Moment hierarchy for the transverse-field Ising ferromagnet on the hyperoctagon lattice, h = 2

Spins 1/2 with Pauli matrices X, Y, Z sit on the infinite hyperoctagon lattice (the cubic three-coordinated net (10,3)-a). Its 3D cell has four sites (A1 to A4), and A3(0,1,0) is A3 shifted by (0,1,0) cells. Each cell's six bonds are equivalent, with J = −1: A1–A2, A1–A3(0,1,0), A1–A4(0,0,−1), A2–A3, A2–A4, A3–A4(1,0,0).
H = Σ J ZᵢZⱼ − h Σ Xᵢ counts each bond once, with h = 2. Bound the ground-state energy per site, e.

Bounds and proved ranges are rounded outwards (lower ends down, upper ends up). Gaps and percentages come from the printed numbers.

Let z be the mean of ⟨ZZ⟩ over the bonds and x that of ⟨X⟩ over the sites. Then e = −1.5 z − 2x. Squares give a first bound. Products are symmetrized, so that anticommuting strings cancel, and a string outside H is bounded by ±1.
Call A1 site 0 and A2, A3(0,1,0), A4(0,0,−1) sites 1 to 3, with T₁ = Z₀Z₁+Z₀Z₂+Z₀Z₃ and T₂ = X₀. For V = −1.25 + 0.25 T₁ + T₂,
  0 ≤ V² = 1.5625 − 0.625 T₁ − 2.5 T₂ + 0.0625 T₁² + 0.5 T₁T₂ + T₂².
On average T₁ = 3z, T₂ = x, T₁² ≤ 9, T₁T₂ = 0 and T₂² = 1, so −1.875 z − 2.5 x ≥ −3.125.
Multiplying by 0.8 gives e ≥ −2.5000.

Any state bounds e from above. These repeat a unit along the given cell vectors, perhaps with commuting or disjoint gates on top, so that interval arithmetic can evaluate them on the infinite lattice.
optimized unit | repeated by | e ≤
four unentangled spins | (1,0,0) (0,1,0) (0,0,1) | −2.1666
four spins with 6 commuting gates exp(−iθSᶻSᶻ), one a bond, in local axes | (1,0,0) (0,1,0) (0,0,1) | −2.2052
one 16-site cluster | (1,2,1) (1,0,1) (1,0,−1) | −2.1920
one 12-site cluster joined by three 4-site gates | (1,1,2) (1,0,0) (0,1,−1) | −2.2110

The matrix ⟨P†Q⟩ over any list of operators is positive semidefinite in every state. A ground state averaged over symmetries keeps its energy, so entries can be equated under translations and 24 point operations, and many vanish or coincide by spin symmetries and time reversal. Optimizing over the remaining entries, or moments, is a semidefinite program, whose dual certificate is verified in interval arithmetic. The list is centred on A1, with 1 included, and reach is the sum of an operator's sites' distances from the centre, in bonds. For example, with A1, A2, A3(0,1,0), A4(0,0,−1) as sites 0 to 3, the matrix's real part includes
P \ Q | Z₀ | Z₁ | Z₂ | Z₃ | iY₀
Z₀ | 1 | z | z | z | x
Z₁ | z | 1 | ⟨Z₁Z₂⟩ | ⟨Z₁Z₂⟩ | 0
Z₂ | z | ⟨Z₁Z₂⟩ | 1 | ⟨Z₁Z₂⟩ | 0
Z₃ | z | ⟨Z₁Z₂⟩ | ⟨Z₁Z₂⟩ | 1 | 0
iY₀ | x | 0 | 0 | 0 | 1

rung | operators added (how many) | moments | e ≥ | relative gap to −2.2110 | uncertified z, x | seconds
1 | X, Y, Z to reach 1 (12); H's own bond strings to reach 1 (3) | 8 | −2.3325 | 5.5% | 0.53, 0.77 | <0.1
2 | X, Y, Z to reach 4 (138); H's own bond strings to reach 5 (21) | 176 | −2.2489 | 1.7% | 0.50, 0.75 | 0.1
3 | other Pauli strings on bonds to reach 3 (72) | 416 | −2.2251 | 0.64% | 0.45, 0.77 | 0.3
4 | products of spins two steps apart to reach 2 (81) | 802 | −2.2226 | 0.52% | 0.45, 0.78 | 0.8
5 | three-spin products to reach 2 (81) | 1198 | −2.2212 | 0.46% | 0.45, 0.78 | 2
6 | X, Y, Z to reach 6 (387); H's own bond strings to reach 9 (93); other Pauli strings on bonds to reach 5 (168); three-spin products to reach 3 (243) | 5438 | −2.2167 | 0.26% | 0.44, 0.78 | 59
Three-spin products live on connected triples.

Starting from rung 5's −2.2212, each group of operators is either dropped or extended by one shell, and the extensions' gains were used to choose rung 6:
operators | e ≥ if dropped | next reach (how many) | moments | e ≥ if extended
X, Y, Z | −2.2397 | 5 (243) | 1913 | −2.2189
H's own bond strings | −2.2212 | 7 (45) | 1418 | −2.2212
other Pauli strings on bonds | −2.2234 | 5 (168) | 1921 | −2.2203
products of spins two steps apart | −2.2221 | 4 (216) | 2188 | −2.2205
three-spin products | −2.2226 | 3 (243) | 1646 | −2.2203
Dropping X, Y, Z costs most, 0.0185 or 181% of that rung's gap. Of the extensions that were run, that of X, Y, Z gains most, 0.0023 or 23% of that rung's gap. Adding other Pauli strings on bonds gained 0.0238 at first, but only 0.0022 of that is lost by dropping them now.

Rung 6 raises the −2.5000 worked out above to −2.2167, with a separate certificate that isn't printed. So −2.2167 ≤ e ≤ −2.2110, which is 0.0444 to 0.0501 below the unentangled state's −2.1666. Quantum Monte Carlo on 864 sites at temperature 1/10 gives an uncertified −2.2123 ± 0.0006. Minimizing and maximizing a mean under rung 5 and e ≤ −2.2110 bounds it too.
symmetry-averaged mean | rung 6, uncertified | best trial state | proved range
z | 0.444 | 0.457 | 0.310 to 0.570
x | 0.775 | 0.763 | 0.678 to 0.873
ZZ on A1–A3 (2 steps) | 0.355 | not run | 0.176 to 0.521
ZZ on A1–A3(−1,0,0) (3 steps) | 0.330 | not run | 0.128 to 0.512
ZZ on A1–A1(0,1,0) (3 steps) | 0.329 | not run | 0.128 to 0.512
ZZ on A1–A2(1,0,0) (4 steps) | 0.322 | not run | 0.113 to 0.510
ZZ on A1–A1(1,1,0) (4 steps) | 0.321 | not run | not run

At other values of h, rung 5 and a state with commuting gates, its repeating unit and angles chosen afresh for each row, give these bounds, beside the rung's uncertified means:
h | e ≥ | e ≤ | relative gap | z | x | ZZ on A1–A3
0.5 | −1.5419 | −1.5418 | 0.0065% | 0.97 | 0.17 | 0.97
1 | −1.6698 | −1.6689 | 0.054% | 0.88 | 0.35 | 0.88
1.5 | −1.8917 | −1.8868 | 0.26% | 0.72 | 0.55 | 0.69
2.5 | −2.6567 | −2.6407 | 0.61% | 0.23 | 0.93 | 0.09
3 | −3.1282 | −3.1194 | 0.28% | 0.18 | 0.95 | 0.05
4 | −4.0950 | −4.0913 | 0.090% | 0.13 | 0.98 | 0.02